A rational local energy for a quartic-plus-sextic potential in three dimensions

(a) A particle in three dimensions has H = −∇² + V with V = r⁶/2 − r⁴/2 (ħ²/2m = 1). E₀ is its lowest energy with angular momentum ℓ = 1. Bound E₀ by Barta's inequality, with a polynomial factor in the positive function, and by a trial state.
(b) As in (a), with V = 9r⁶ − r⁴/2.

Bounds are rounded outwards (lower ones down, upper ones up). Gaps and percentages come from the rounded numbers as printed.

(a) Writing ψ = rYf(r), with Y a spherical harmonic, makes f a radial function in 5 dimensions, with ∇²f = f″ + 4f′/r and weight r⁴.

If f > 0 and U = Hf/f, the energy of any gf is ∫f²(g′² + Ug²) with the same weight, so E₀ ≥ inf U.

Take f = φ = e^(−3r²/4). Then
  f′/φ = −3r/2
  ∇²f/φ = 9r²/4 − 15/2
  U = r⁶/2 − r⁴/2 − 9r²/4 + 15/2
  U − 37/8 = r⁶/2 − r⁴/2 − 9r²/4 + 23/8 = (1/2)r²(r² − 3/2)² + (r² − 27/16)² + 7/256 ≥ 0
so E₀ ≥ 37/8 = 4.625.

Take f = (1 + r²/2)φ with φ = e^(−13r²/12). Then
  f′/φ = −13r³/12 − 7r/6
  ∇²f/φ = 169r⁴/72 − 91r²/18 − 35/6
  U = (r⁸/4 + r⁶/4 − 205r⁴/72 + 91r²/18 + 35/6)/(1 + r²/2)
  (r² + 2)(U − 41/8) = r⁸/2 + r⁶/2 − 205r⁴/36 + 359r²/72 + 17/12 = (r² − 7/4)²(r⁴/2 + 9r²/4 + 43/288) + (1/2)(r² − 199/144)² + 47/10368 ≥ 0
so E₀ ≥ 41/8 = 5.125.

Take f = (1 + 3r²/4 + r⁴/2)φ with φ = e^(−3r²/2). Then
  f′/φ = −3r⁵/2 − r³/4 − 3r/2
  ∇²f/φ = 9r⁶/2 − 51r⁴/4 + 11r²/4 − 15/2
  U = (r¹⁰/4 + r⁸/8 − 35r⁶/8 + 49r⁴/4 − 11r²/4 + 15/2)/(1 + 3r²/4 + r⁴/2)
  (2r⁴ + 3r² + 4)(U − 91/16) = r¹⁰ + r⁸/2 − 35r⁶/2 + 301r⁴/8 − 449r²/16 + 29/4 = (r² − 7/4)²[(r² − 2/3)²(r² + 261/49) + r⁴/147 + 671r²/7056] + 61r⁴/1568 + 575r²/1792 ≥ 0
so E₀ ≥ 91/16 > 5.687.

Upper bound. The mean energy of any trial state is at least E₀. The state f = e^(−ar²/2) has ⟨rⁿ⁺²⟩/⟨rⁿ⟩ = (n + 5)/(2a), and kinetic energy 5a/2. So ⟨H⟩ = 5a/2 + 315/(16a³) − 35/(8a²), which has a minimum near a = 2.02, and a = 2 gives E₀ ≤ 5 + 315/128 − 35/32 = 815/128 < 6.368.

A more flexible state does better. Take f = (1 + 2r²)φ with φ = e^(−3r²/2), so that f′/φ = r − 6r³. Averaging over the normalized φ², ⟨rⁿ⁺²⟩/⟨rⁿ⟩ = (n + 5)/6, so ⟨r²⟩ = 5/6, ⟨r⁴⟩ = 35/36, ⟨r⁶⟩ = 35/24 and ⟨r¹⁰⟩ = 5005/864. Then
  norm = ⟨4r⁴ + 4r² + 1⟩ = 35/9 + 10/3 + 1 = 74/9
  kinetic = ⟨36r⁶ − 12r⁴ + r²⟩ = 105/2 − 35/3 + 5/6 = 125/3
  potential = ⟨2r¹⁰ − 3r⁶/2 − r⁴/2⟩ = 5005/432 − 35/16 − 35/72 = 1925/216
and E₀ ≤ (125/3 + 1925/216)/(74/9) = 10925/1776 < 6.152.

So 5.687 ≤ E₀ ≤ 6.152, a gap of 7.6% of the height above the bottom of the well (6.15). Numerically (uncertified) E₀ ≈ 6.0759. On the same scale the lower bounds 4.625, 5.125 and 5.687 miss it by 24%, 15% and 6.3%, and the upper bounds 6.368 and 6.152 by 4.7% and 1.2%.

(b) Take f = φ = e^(−2r²). Then
  f′/φ = −4r
  ∇²f/φ = 16r² − 20
  U = 9r⁶ − r⁴/2 − 16r² + 20
  U − 45/4 = 9r⁶ − r⁴/2 − 16r² + 35/4 = 9r²(r² − 2/3)² + (80/7)(r² − 7/8)² + r⁴/14 ≥ 0
so E₀ ≥ 45/4 = 11.25.

Take f = (1 + 4r²/3)φ with φ = e^(−8r²/3). Then
  f′/φ = −64r³/9 − 8r/3
  ∇²f/φ = 1024r⁴/27 − 320r²/9 − 40/3
  U = (12r⁸ + 25r⁶/3 − 2075r⁴/54 + 320r²/9 + 40/3)/(1 + 4r²/3)
  (4r² + 3)(U − 38/3) = 36r⁸ + 25r⁶ − 2075r⁴/18 + 56r² + 2 = r²(r² − 5/6)²(36r² + 85) + (25/18)(r² − 6/5)² + 11r²/36 ≥ 0
so E₀ ≥ 38/3 > 12.66.

Take f = (1 + 17r²/10 + 13r⁴/5)φ with φ = e^(−7r²/2). Then
  f′/φ = −91r⁵/5 − 3r³/2 − 18r/5
  ∇²f/φ = 637r⁶/5 − 1533r⁴/10 + 147r²/10 − 18
  U = (117r¹⁰/5 + 14r⁸ − 477r⁶/4 + 764r⁴/5 − 147r²/10 + 18)/(1 + 17r²/10 + 13r⁴/5)
  (26r⁴ + 17r² + 10)(U − 111/8) = 234r¹⁰ + 140r⁸ − 2385r⁶/2 + 4669r⁴/4 − 3063r²/8 + 165/4 = (r² − 11/12)²[234r²(r² − 1/3)² + 725(r² − 412/1595)² + 2516/3509] + 683r⁶/264 + 1649r⁴/1584 ≥ 0
so E₀ ≥ 111/8 > 13.87.

Upper bound. The state f = e^(−ar²/2) has ⟨rⁿ⁺²⟩/⟨rⁿ⟩ = (n + 5)/(2a), and kinetic energy 5a/2. So ⟨H⟩ = 5a/2 + 2835/(8a³) − 35/(8a²), which has a minimum near a = 4.50, and a = 5 gives E₀ ≤ 25/2 + 567/200 − 7/40 = 379/25 = 15.16.

A more flexible state does better. Take f = (1 + 2r²)φ with φ = e^(−3r²), so that f′/φ = −12r³ − 2r. Averaging over the normalized φ², ⟨rⁿ⁺²⟩/⟨rⁿ⟩ = (n + 5)/12, so ⟨r²⟩ = 5/12, ⟨r⁴⟩ = 35/144, ⟨r⁶⟩ = 35/192, ⟨r⁸⟩ = 385/2304 and ⟨r¹⁰⟩ = 5005/27648. Then
  norm = ⟨4r⁴ + 4r² + 1⟩ = 35/36 + 5/3 + 1 = 131/36
  kinetic = ⟨144r⁶ + 48r⁴ + 4r²⟩ = 105/4 + 35/3 + 5/3 = 475/12
  potential = ⟨36r¹⁰ + 34r⁸ + 7r⁶ − r⁴/2⟩ = 5005/768 + 6545/1152 + 245/192 − 35/288 = 10255/768
and E₀ ≤ (475/12 + 10255/768)/(131/36) = 121965/8384 < 14.55.

So 13.87 ≤ E₀ ≤ 14.55, a gap of 4.7% of the height above the bottom of the well (14.4). Numerically (uncertified) E₀ ≈ 14.438. On the same scale the lower bounds 11.25, 12.66 and 13.87 miss it by 22%, 12% and 3.9%, and the upper bounds 15.16 and 14.55 by 5.0% and 0.78%.